Ground-state bootstrap of three planar rotors with antiferromagnetic coupling

The angles φⱼ have period 2π, and nⱼ = −i ∂/∂φⱼ has no cut-off. H = 2n₁² + n₂² + n₃² + V, with
  V = −cos φ₁ − 6 cos φ₃ + 2 cos(φ₁ − φ₂) + 2 cos(φ₂ − φ₃).
Bound the ground energy E₀ on both sides.

Bounds, including derived ones, are rounded outwards (lower ones down, upper ones up). Gaps and growth factors come from the printed numbers.

The ground state is invariant under (φ₁, φ₂, φ₃) → (−φ₁, −φ₂, −φ₃). For an angle θ, write i[H, θ] = 2κm with [θ, m] = i, and V′ = i[m, V]. The stationarity of m sin tθ is the recursion 2κt⟨m cos tθ m⟩ = ⟨V′ sin tθ⟩ − ½κt³⟨cos tθ⟩. For instance, at t = 1:
  θ = φ₁: κ = 2, m = n₁, V′ = sin φ₁ − 2 sin(φ₁ − φ₂)
    ⟨m cos θ m⟩ = 0.125 − 0.25⟨cos φ₁⟩ − 0.25⟨cos φ₂⟩ − 0.125⟨cos 2φ₁⟩ + 0.25⟨cos(2φ₁ − φ₂)⟩
  θ = φ₁ − φ₂: κ = 3, m = (2n₁ − n₂)/3, V′ = (2 sin φ₁ − 6 sin(φ₁ − φ₂) + 2 sin(φ₂ − φ₃))/3
    ⟨m cos θ m⟩ = (−6 + 2⟨cos φ₂⟩ − 2⟨cos(φ₁ − φ₃)⟩ − 9⟨cos(φ₁ − φ₂)⟩ − 2⟨cos(2φ₁ − φ₂)⟩ + 6⟨cos(2φ₁ − 2φ₂)⟩ + 2⟨cos(φ₁ − 2φ₂ + φ₃)⟩)/36
  θ = φ₂ − φ₃: κ = 2, m = 0.5n₂ − 0.5n₃, V′ = −3 sin φ₃ + sin(φ₁ − φ₂) − 2 sin(φ₂ − φ₃)
    ⟨m cos θ m⟩ = −0.25 + 0.375⟨cos φ₂⟩ − 0.125⟨cos(φ₁ − φ₃)⟩ − 0.25⟨cos(φ₂ − φ₃)⟩ − 0.375⟨cos(φ₂ − 2φ₃)⟩ + 0.125⟨cos(φ₁ − 2φ₂ + φ₃)⟩ + 0.25⟨cos(2φ₂ − 2φ₃)⟩

For a real periodic F, H is the local energy ε = (H exp F)/exp F plus a positive form in the operators ∂ⱼ − ∂ⱼF. Take
  F = 0.4 cos φ₁ + 1.3 cos φ₃ − 0.3 cos(φ₁ − φ₂) − 0.5 cos(φ₂ − φ₃)
  ∂₁F = −0.4 sin φ₁ + 0.3 sin(φ₁ − φ₂)
  ∂₂F = −0.3 sin(φ₁ − φ₂) + 0.5 sin(φ₂ − φ₃)
  ∂₃F = −1.3 sin φ₃ − 0.5 sin(φ₂ − φ₃)
  ε = −1.39 − 0.2 cos φ₁ + 0.89 cos φ₂ − 4.7 cos φ₃ + 0.16 cos 2φ₁ − 0.15 cos(φ₁ − φ₃) + 1.1 cos(φ₁ − φ₂) + cos(φ₂ − φ₃) + 0.845 cos 2φ₃ − 0.24 cos(2φ₁ − φ₂) − 0.65 cos(φ₂ − 2φ₃) + 0.135 cos(2φ₁ − 2φ₂) + 0.15 cos(φ₁ − 2φ₂ + φ₃) + 0.25 cos(2φ₂ − 2φ₃)
A sum of squares proves ε ≥ −7.5, so E₀ ≥ −7.5. With more harmonics,
  F = 0.38 cos φ₁ − 0.52 cos φ₂ + 1.97 cos φ₃ − 0.31 cos(φ₁ − φ₂) − 0.3 cos(φ₂ − φ₃) − 0.11 cos 2φ₃
  ε = −2.4784 − 0.4012 cos φ₁ + 0.3066 cos φ₂ − 3.7526 cos φ₃ + 0.1444 cos 2φ₁ − 0.093 cos(φ₁ − φ₃) + 1.07 cos(φ₁ − φ₂) + 0.1352 cos 2φ₂ − 0.066 cos(φ₂ + φ₃) + 1.4 cos(φ₂ − φ₃) + 1.50045 cos 2φ₃ − 0.2356 cos(2φ₁ − φ₂) + 0.1612 cos(φ₁ − 2φ₂) + 0.156 cos(2φ₂ − φ₃) − 0.591 cos(φ₂ − 2φ₃) − 0.4334 cos 3φ₃ + 0.14415 cos(2φ₁ − 2φ₂) + 0.093 cos(φ₁ − 2φ₂ + φ₃) + 0.09 cos(2φ₂ − 2φ₃) + 0.066 cos(φ₂ − 3φ₃) + 0.0242 cos 4φ₃
Now ε ≥ −6.91, so E₀ ≥ −6.91.

At level L, an operator O combines products of up to L of V's exponentials, and of up to L − 1 with one nⱼ. Every state has ⟨O†O⟩ ≥ 0, and the ground state is stationary and has ⟨O†[H, O]⟩ ≥ 0 too. The least and greatest ⟨H⟩ that they allow bound E₀, by exactly checked semidefinite duals. The gap is from the lower bound to the best trial energy, relative to the zero-point energy, E₀ − min V ≈ 4.54.

L | operators | lower, from ⟨O†O⟩ alone | lower | upper | gap | seconds
1 | 12 | −6.96 | −6.83 | none | 0.082 | 0.09
2 | 62 | −6.500 | −6.468 | −4.87 | 0.0024 | 7

Trial states give E₀ ≤ −6.30 (a product state) and E₀ ≤ −6.457 (all |nⱼ| ≤ 9). With constraints left out at level 2:

restriction | lower | distance from the best trial energy grows by
no exponential multiplies an nⱼ | −6.553 | ×8.7
only multiples of one term's angle | −6.479 | ×2.0
⟨O†[H, O]⟩ ≥ 0 only at level 1, stationarity kept | −6.498 | ×3.7
no new operator uses φ₂ − φ₃ | −6.489 | ×2.9
no new operator uses φ₃ | −6.497 | ×3.6

The constraints bound other means too. The last two columns are uncertified.

mean of | certified at level 2, with ⟨H⟩ ≤ the trial energy | an optimum of ⟨O†O⟩ ≥ 0 at level 1 | product state
cos(φ₁ − φ₂) | [−0.629, −0.592] | −0.64 | −0.53
cos(φ₂ − φ₃) | [−0.718, −0.701] | −0.72 | −0.69
cos φ₁ | [0.617, 0.662] | 0.66 | 0.67
cos φ₃ | [0.8624, 0.8657] | 0.86 | 0.87
n₁² | [0.275, 0.330] | 0.22 | 0.30
n₁n₂ | [−0.134, −0.112] | −0.098 | 0 within 10⁻⁴
n₃² | [0.890, 0.902] | 0.76 | 0.91

O = −0.7 sin φ₁ − sin φ₃ − 0.2 sin(φ₁ − φ₂) + 0.8 sin(φ₂ − φ₃) has zero mean, ⟨O[H, O]⟩ ≤ 1.124 and ⟨O²⟩ ≥ 0.551, so E₁ − E₀ ≤ 2.040 (diagonalization gives 1.539). The harmonic approximation min V + ½Σω, with min V ≈ −11 and ω ≈ 1.77, 3.76, 4.32, gives −6.075, which is provably too high.